Ground state of 8 particles with the Riesz repulsion 1/r² in a 2D harmonic trap

8 identical classical particles move in 2 dimensions, each with the energy U = ρ²/2 at distance ρ from the centre. Each of the 28 pairs adds v = 1/r², with r the straight-line distance. Enclose the lowest energy E₀ over all configurations.

Bounds, including the cost of any other n, are rounded outwards (lower ones down, upper ones up). Gaps come from the printed bounds.

The tangent in r² at r = 2.01 gives v ≥ 0.49503 − 0.061266r² (rounded outwards). As Σ_pairs r² ≤ 8 Σρ², each particle is left with U − 0.490128ρ² ≥ 0, and E₀ ≥ 13.86. A regular 8-gon at ρ = 1.51 has the distances 1.156, 2.135, 2.79, 3.02. Unrounded, they give v = 0.7487, 0.2193, 0.1285, 0.1096, with U = 1.14005, so E₀ ≤ 18.34.

The best of 600 numerical descents (7 mirror lines), with its particles grouped by ρ, and with distances and energies from the unrounded positions:
particles | ρ | azimuths φ (°) | nearest r | ΣU | Σv within
1 | 0 | – | 1.565 | 0 | 0
7 | 1.565 | 0 51 103 154 206 257 309 | 1.358 | 8.57321 | 5.71548
Pairs between rows add 2.85774. The total, verified and rounded up, gives E₀ ≤ 17.14643.

Let K(x, x′) = Σ_m K_m(ρ, ρ′) cos m(φ − φ′). If each K_m is a positive semidefinite form in a few functions of ρ, then Σ_ij K, with i = j included, is a sum of squares. Subtracting it and sharing the one-body terms among the pairs gives E₀ ≥ 28 min [v − 2K(x, x′) + W(x) + W(x′)] with W = [U − K(x, x)]/7. With functions adapted to the trial configuration above, a semidefinite program picks K at sampled positions, and the minimum is then bounded rigorously on small cells, and far out by the growth of U. Its dual, the relaxed optimum, is a pair distribution that no configuration need have. The table gives its (uncertified) particle count and mean ρ in zones cut midway between the rows above. Gaps are relative to 8a|v′(a)| = 8.65, with a = 1.36 the median nearest distance.
functions for m = 0, 1, … | relaxed optimum | lower bound | gap | seconds
2 1 1 | 1.03 at 0.08, 6.97 at 1.38 | 15.11 | 24% | 5.3
3 2 1 1 | 0.01 at 0.33, 7.99 at 1.34 | 16.405 | 8.6% | 5.6
4 3 2 2 1 1 1 | 1.02 at 0.15, 6.98 at 1.55 | 17.0632 | 0.96% | 6.8
6 4 3 3 3 2 2 1 1 1 | 1 at ≈0, 7 at 1.57 | 17.14473 | 0.020% | 12

A harmonic costs nothing on a thin ring where its own sum vanishes. On the trial's largest row, the unrounded angles give Σ_ij cos m(φ − φ′) = 0, 0, 0, 0, 0, 0, 49, 0, 0 for m = 1 to 9. Most of the best kernel's gap of 0.00170 is lost in passing from sampled positions to whole cells.

The number n of particles with ρ < 0.75 is 1 in the trial and 1 in the best kernel's relaxed optimum. Once n is fixed, pairs with two, one or no particles there can have separate minima. For n = 1 a new kernel gives 7 × 0.6116398 + 21 × 0.61258447 ≥ 17.14575. One more kernel is made for n = 0 and one for n = 2 to 8 together (28 s in all), and each n takes the best bound from any kernel, the earlier ones included:
n | E, at least
0 | 17.36669
1 | 17.14575
2 | 17.26626
3 | 17.44760
4 to 8 | 17.63399
Every ground state thus has n = 1, and any other n costs at least 0.11 more. In all, 17.14575 ≤ E₀ ≤ 17.14643, a gap of 0.0079% against the tangent's 38%.